Temple's bound for H₆⁵⁺ as a piece of the triangular lattice

Nuclei 1–6, each of charge 1, are fixed in the xy plane at (0,0), (1,1), (3,1), (4,0), (4,2) and (5,1), with x in units of 2 and y in units of 2√3. An electron in ℝ³, at distances r₁, …, r₆ from them, has H = −½Δ − 1/r₁ − … − 1/r₆ in atomic units. We enclose its ground energy E from a trial function's mean ⟨H⟩ and variance σ².

Bounds are rounded outwards (lower ones down, upper ones up), and gaps come from the printed numbers. Each basis's ⟨H⟩ and Eckart's numerator are rounded up, and ρ and Eckart's denominator down.

The point group is Cs, and no two sites are equivalent. The distances, which the sums use unrounded, are
site | to 1 | to 2 | to 3 | to 4 | to 5 | to 6 | others' charge/distance, summed | ⟨H⟩ in its 1s orbital
1 | 0 | 4 | 6.93 | 8 | 10.6 | 10.6 | 0.708 | −1.21
2 | 4 | 0 | 4 | 6.93 | 6.93 | 8 | 0.914 | −1.41
3 | 6.93 | 4 | 0 | 4 | 4 | 4 | 1.14 | −1.64
4 | 8 | 6.93 | 4 | 0 | 6.93 | 4 | 0.914 | −1.41
5 | 10.6 | 6.93 | 4 | 6.93 | 0 | 4 | 0.883 | −1.38
6 | 10.6 | 8 | 4 | 4 | 4 | 0 | 0.969 | −1.47

The ground state has no node, so the group leaves it unchanged, and all trial functions below are invariant too. If ρ is at most the next level of that symmetry, then ⟨(H−E)(H−ρ)⟩ ≥ 0, so E ≥ ⟨H⟩ − σ²/(ρ − ⟨H⟩) once ⟨H⟩ < ρ. Birman–Schwinger with N Sturmian shells on each of the 6 sites and a bounded tail certifies these floors under the first three such levels:
N | lowest | second | third | time
2 | −3.56 | −3.56 | −3.56 | 20 ms
4 | −2.06 | −2.03 | −2.02 | 30 ms
6 | −1.77 | −1.66 | −1.61 | 0.1 s
8 | −1.70 | −1.56 | −1.50 | 0.6 s
10 | −1.683 | −1.519 | −1.455 | 2.5 s
So take ρ = −1.52.

As a first trial function u, add up
e^(−0.8r₂²);
3e^(−0.1r₃²) + 10e^(−0.8r₃²);
2e^(−0.8r₄²);
e^(−0.8r₅²);
2e^(−0.8r₆²).
With T = −½Δ and V = T − H, normalized u has ⟨T⟩ = 0.4194, ⟨V⟩ = 2.0366, ‖Tu‖² = 0.607, 2⟨Tu,Vu⟩ = 2.522 and ⟨V²⟩ = 4.860. So ⟨H⟩ is in [−1.6173, −1.6172] and σ² = ‖Hu‖² − ⟨H⟩² ≈ 0.607 − 2.522 + 4.860 − 2.616, from unrounded integrals, is at most 0.330, which gives E ≥ −1.6173 − 0.330/0.0972 ≥ −5.02.

Now give each site Gaussians with exponents 0.02×2.5ʲ, j = 0–31 for s, 1–10 for p, 1–6 for d and 2–4 for f, and keep their combinations of that symmetry; the interval integrals take 14 s. Temple uses the Ritz vector, and Lehmann's bound is Temple's maximized over the basis, which grows in j or in angular momentum, whichever gives the smaller σ². The split is the percentage of σ² within 0.12 of a site, from 0.12 to 1.2, and beyond 1.2 (uncertified).
basis | size | ⟨H⟩ | σ² ≤ | split | Temple | Lehmann | its gap/(−E)
s, j≤3 | 24 | −1.608 | 0.245 | 35/53/12 | −4.40 | −4.09 | 149%
s, j≤6 | 42 | −1.658 | 0.194 | 83/14/3 | −3.07 | −2.78 | 67%
s, j≤10 | 66 | −1.659 | 0.0457 | 82/4/14 | −1.99 | −1.97 | 19%
s, j≤15 | 96 | −1.6596 | 0.0118 | 34/13/53 | −1.745 | −1.731 | 4.3%
sp, j≤15 | 216 | −1.6672 | 0.00626 | 62/8/30 | −1.710 | −1.706 | 2.3%
sp, j≤20 | 246 | −1.6672 | 0.00301 | 20/17/63 | −1.688 | −1.683 | 0.95%
spd, j≤20 | 354 | −1.66836 | 0.000545 | 76/7/17 | −1.6721 | −1.6716 | 0.19%
spd, j≤25 | 384 | −1.668367 | 0.000191 | 31/19/50 | −1.66966 | −1.66928 | 0.055%
spdf, j≤25 | 456 | −1.668393 | 6.96×10⁻⁵ | 63/11/26 | −1.66887 | −1.66878 | 0.023%
spdf, j≤31 | 492 | −1.668393 | 3.40×10⁻⁵ | 24/23/53 | −1.66863 | −1.66853 | 0.0082%
In the last row Temple's bound is 3.40×10⁻⁵/0.148 ≈ 0.00023 under ⟨H⟩, and beats the Sturmian floor −1.683.

Raising the top exponent from 4.9 to 191 divides σ² by 4.2 and lifts Temple's bound by 1.1, while the unrounded ⟨H⟩ moves by 0.002. A missing cusp costs variance in proportion to (charge × ψ)² at the site. The best ψ has |ψ| = 0.0034 at {1}, |ψ| = 0.057 at {2}, |ψ| = 0.50 at {3}, |ψ| = 0.096 at {4}, |ψ| = 0.080 at {5} and |ψ| = 0.14 at {6}, which, counting every site, predicts shares of <1%, 1%, 87%, 3%, 2% and 7%; within 0.12 of the sites, the row s, j≤6 has <1%, 1%, 89%, 3%, 2% and 5%.

Leaving out some of the 492 functions moves the two unrounded bounds as follows:
left out | ⟨H⟩ rises by | Lehmann falls by
j>10 | 7.3×10⁻⁶ | 0.21
exponents up to 0.05 | 2.2×10⁻⁶ | 2.6×10⁻⁵
p | 0.00085 | 0.0091
d | 0.0010 | 0.0099
f | 2.5×10⁻⁵ | 0.00050
those on {1} | 4.2×10⁻⁶ | 2.9×10⁻⁵
those on {2} | 0.00081 | 0.0017
those on {3} | 0.077 | 0.26
those on {4} | 0.0024 | 0.0051
those on {5} | 0.0018 | 0.0046
those on {6} | 0.0049 | 0.0053

The second level's floor from N = 4, −2.03, is under E itself and can't serve as ρ. With ρ = −1.66 from N = 6, Temple's last gap would be 0.0041 in place of 0.00023. Lehmann's method with two levels under ρ = −1.46 gives E ≥ −1.66849. Its floor for the second level of this symmetry, with the second Ritz value, puts that level in [−1.48995, −1.48940], which is [0.17844, 0.17909] above E. By Eckart's inequality, at most (⟨H⟩ − E)/(ρ − E) ≤ 9.7×10⁻⁵/0.148 ≤ 0.00066 of the last Ritz vector's squared norm lies outside the true state. Altogether −1.66849 ≤ E ≤ −1.668393.